Three strictly correlated electrons in an exponential dot with a dome-shaped core

In the continuous plane, three electrons have a density ρ that is the sum of a part ∝ (1 − r²/4)² for r < 2, holding 2, and a part ∝ exp(−0.4r), holding 1. Pairs at distance d repel with w = 1/d. V is the least mean repulsion of any plan, a joint distribution of the 3 positions with density ρ.

Bounds on V and on integrals are rounded outwards (lower ones down, upper ones up), and percentages come from the printed numbers unless stated otherwise. The tangent's constant term is rounded down.

For a closed-form bound, project each position stereographically to a unit vector X in three dimensions, with r = 1.3 on the equator. Then 1/d = cc′/|X − X′| for c² = 2.6/(1.69 + r²). By its tangent in |X − X′|² near 1.75², 1/|X − X′| is at least 0.6705 + 0.1866 X·X′. The pair sums are squares of Σc and ΣcX less self-terms, and a mean square is at least the squared mean. With ∫ρc ≥ 2.467, ∫ρc² ≤ 2.354 and |∫ρcX| ≥ 0.63, this gives V ≥ ½[0.6705(2.467² − 2.354) + 0.1866(0.63² − 2.354)] ≥ 1.06.

Upper bounds. The mean number N(r) within r is 1, 2 at r = 0.880, 1.55. Cut ρ into 1200 thin annuli of equal weight, deal them into 400 equally likely configurations, optimize each one's angles and rotate it at random. Placing electrons at N(r) = t, 1 + t, 2 + t for 0 < t < 1 gives V ≤ 1.14420, the zigzag t, 2 − t, 2 + t gives 1.09085, and annealing the deal gives 1.08132 (2 s).

Lower bounds. Suppose w ≥ g = u(r) + u(r′) + Σ_{l≤L} K_l(r, r′) cos lθ at all radii and mutual angles θ, where each kernel K_l is positive semidefinite. Summed over all pairs and self-pairs, its term is a sum of squared multipole moments, which average at least those of ρ (zero for l > 0). So V ≥ 2∫ρu + ½∬ρρK₀ − ½Σ∫ρK_l(r, r). A semidefinite program finds g in 18 radial splines, and interval arithmetic checks it everywhere, lowering it slightly where needed. Gaps to the best plan are relative to its repulsion:
L | unknowns | V ≥ | gap | time | g at r = r′ = 1.2
0 | 171 | 1.00900 | 6.7% | 4 s | 0.417
1 | 342 | 1.08020 | 0.10% | 6 s | 0.558 + 0.155 cos θ
2 | 513 | no gain | 0.10% | 9 s | 0.558 + 0.155 cos θ
3 | 684 | no gain | 0.10% | 9 s | 0.558 + 0.155 cos θ
Terms of g under 0.0005 in size are left out.

So 1.08020 ≤ V ≤ 1.08132. What follows is uncertified. In the best plan, multipole fluctuations account for 15% of the unrounded gap (l = 0) and 28% (l = 1). The rest is any other l, w − g on the plan's pairs, and discretization.

The bound's derivative approximates the Kantorovich potential v = δV/δρ; a trap −v would balance the repulsion. The last three columns are averages over the best plan, for an electron at r and for the count within r:
r | N(r) | ρ | v − v(7.5) | r² × outward force | distance to nearest neighbour | count's variance
0.36 | 0.20 | 0.47 | 1.19 | 0.04 | 1.7 | 0.16
0.65 | 0.60 | 0.40 | 1.09 | 0.16 | 1.6 | 0.24
0.82 | 0.89 | 0.35 | 1.02 | 0.26 | 1.6 | 0.17
0.99 | 1.20 | 0.29 | 0.956 | 0.40 | 1.7 | 0.38
1.2 | 1.56 | 0.21 | 0.872 | 0.57 | 1.8 | 0.25
1.4 | 1.84 | 0.14 | 0.794 | 0.74 | 2.0 | 0.28
1.7 | 2.11 | 0.050 | 0.683 | 1.01 | 1.9 | 0.22
3.4 | 2.39 | 0.0065 | 0.292 | 1.66 | 3.2 | 0.24
7.5 | 2.80 | 0.0013 | 0 | 1.96 | 7.3 | 0.16

How closely the rounded series for g follow w at r = r′ = 1.2:
θ | w | L = 1
15° | 3.192 | 0.708
30° | 1.610 | 0.692
45° | 1.089 | 0.668
60° | 0.833 | 0.636
75° | 0.684 | 0.598
90° | 0.589 | 0.558
105° | 0.525 | 0.518
120° | 0.481 | 0.481
150° | 0.431 | 0.424
180° | 0.417 | 0.403

Each program's dual is a relaxed pair distribution. In any plan 3 + 2⟨Σ_{i<j} cos lθ⟩ is a mean square, but these distributions need to keep it nonnegative only for l ≤ L:
l | L = 1 | plan
1 | 0.6 | 0.6
2 | 2.1 | 2.4
3 | 5 | 2.7
4 | 2.3 | 2.5
5 | 4 | 2.6
6 | 3 | 6

Some of the plan's configurations, as radii and angles from the outermost, with their repulsion before rounding:
3.0 at 0°, 1.5 at 151°, 0.26 at 310°: repulsion 1.15
4.1 at 0°, 1.2 at 137°, 0.45 at 304°: repulsion 1.06
1.6 at 0°, 1.6 at 119°, 0.59 at 240°: repulsion 1.39
8.4 at 0°, 0.88 at 111°, 0.71 at 287°: repulsion 0.865
12 at 0°, 0.83 at 98°, 0.78 at 276°: repulsion 0.790